Grand potential of free fermions on the hexagonal close-packed lattice with two types of bond at T = 1

The infinite hexagonal close-packed lattice has sites A and B in each cell (r₁,r₂,r₃). With a bare letter meaning cell 0, the bonds of type 1 are the translates of A–A(1,0,0), A–A(0,1,0), A–A(1,−1,0), A–B, A–B(1,0,0), A–B(0,1,0), A–B(0,0,−1), A–B(1,0,−1) and A–B(0,1,−1); those of type 2 are the translates of B–B(1,0,0), B–B(0,1,0) and B–B(1,−1,0). Spinless fermions hop with the one-particle matrix h, whose elements are −1 on type 1 and −2 on type 2, at zero chemical potential. With Boltzmann's constant 1, bound W = −T ln 2 − Ω, where Ω is the grand potential per site.

Bounds are rounded outwards (lower ones down, upper ones up), and the gaps between them come from the printed numbers.

Over h's eigenvalues ε, Ω = ⟨ε⟩/2 − T⟨ln 2cosh(ε/2T)⟩. So W is the mean of g(x) = ln cosh((1/2)√x) over the spectrum of x = h². As a sum of T ln(1 + x/ν²) over Matsubara frequencies ν, g has derivatives of alternating sign. The absolute entries of h map the site weights (2, 3) to (30, 48), at most 16 times as much, so x ≤ 256.

Summing the squares in a row of hᵏ gives the diagonal of h²ᵏ.
At A, h²: 12×1² = 12; h⁴: 12² + 12×6² + 6×4² + 14×3² + 6×2² + 18×1² = 840; h⁶: 6×85² + 60² + 6×55² + 6×48² + 12×38² + 2×24² + 6×22² + 12×21² + 12×20² + 12×14² + 12×8² + 12×7² + 6×5² + 12×4² + 12×3² + 6×2² + 18×1² = 114600.
At B, h²: 6×2² + 6×1² = 30; h⁴: 30² + 6×10² + 6×8² + 12×6² + 6×4² + 14×3² + 12×1² = 2550.

For k = 0, 1, …, the moments mₖ = ⟨xᵏ⟩ begin 1, 21, 1695, 230052, 37750815, 6767781306, 1281137110572. The means of (256 − x)xᵏ begin 235, 3681, 203868, 21142497, 2896427334, 451414903764.

A Gauss, Radau or Lobatto rule replaces the spectrum by a few weighted nodes with the same moments up to order K, fixing none, one or both ends of x's range as nodes. The others are the roots of a polynomial that is orthogonal under the weight which vanishes at those ends. The rule integrates a Hermite interpolant of g, whose remainder has one sign, so rules with a node at 0 give lower bounds and the others upper bounds.
K = 1: Lobatto gives (235/256) g(0) + (21/256) g(256), so W ≥ 0.599.
   Gauss gives g(21), so W ≤ 1.609.
K = 2: Radau gives (418/565) g(0) + (147/565) g(565/7), so W ≥ 0.988.
   Radau gives 0.9778 g(3681/235) + 0.02220 g(256) ≈ 1.276 + 0.162, so W ≤ 1.438.
K = 3: Lobatto gives 0.6583 g(0) + 0.331296 g(55.3839) + 0.0103575 g(256) ≈ 0 + 1.003316 + 0.075681, so W ≥ 1.078.
   Gauss, from the roots of 418x² − 64819x + 652689, gives 0.92374 g(10.825) + 0.076263 g(144.24) ≈ 0.9131 + 0.4051, so W ≤ 1.319.
K = 4: Radau, from the roots of x² − 205.7x + 5650, gives 0.5354 g(0) + 0.4231 g(32.65) + 0.04153 g(173.1) ≈ 0 + 0.917 + 0.244, so W ≥ 1.161.
   Radau, from the roots of x² − 122.76x + 1055.4, gives 0.8944 g(9.302) + 0.1007 g(113.5) + 0.004902 g(256) ≈ 0.785 + 0.467 + 0.036, so W ≤ 1.288.

Gaps are relative to the last row's midpoint, W ≈ 1.22, and some odd K are skipped.
K | W ≥ | W ≤ | gap/W
5 | 1.184 | 1.258 | 6.1%
6 | 1.201 | 1.246 | 3.7%
7 | 1.207 | 1.233 | 2.1%
8 | 1.212 | 1.229 | 1.4%
10 | 1.2174 | 1.2234 | 0.49%
12 | 1.2194 | 1.2218 | 0.20%
14 | 1.22014 | 1.22107 | 0.076%
These rules and 14 exact moments took 0.4 s. The high-temperature series begins 21/8 − 565/64 + 19171/240 − 14261419/14336 ≈ −921.1, with growing terms. At K = 8, knowing only x ≤ 512 gives W ≤ 1.231, and having no ceiling W ≤ 1.233, which multiply the gap by 1.1 and 1.2.

Now reverse the hopping's sign on the A–A(1,0,0) and A–B(1,0,−1) bonds.
At A, h²: 12×1² = 12; h⁴: 12² + 2×6² + 6×4² + 8×3² + 12×2² + 24×1² = 456.
At B, h²: 6×2² + 6×1² = 30; h⁴: 30² + 2×10² + 10×8² + 2×6² + 12×4² + 8×3² + 2×2² + 18×1² = 2102.
The moments become 1, 21, 1279, 124884, 15167135, 2036633546, …, first differing at m₂. With the same K for both models, it takes K = 6 to prove that this lowers Ω, by W ≥ 1.274 against the old bound, W ≤ 1.246.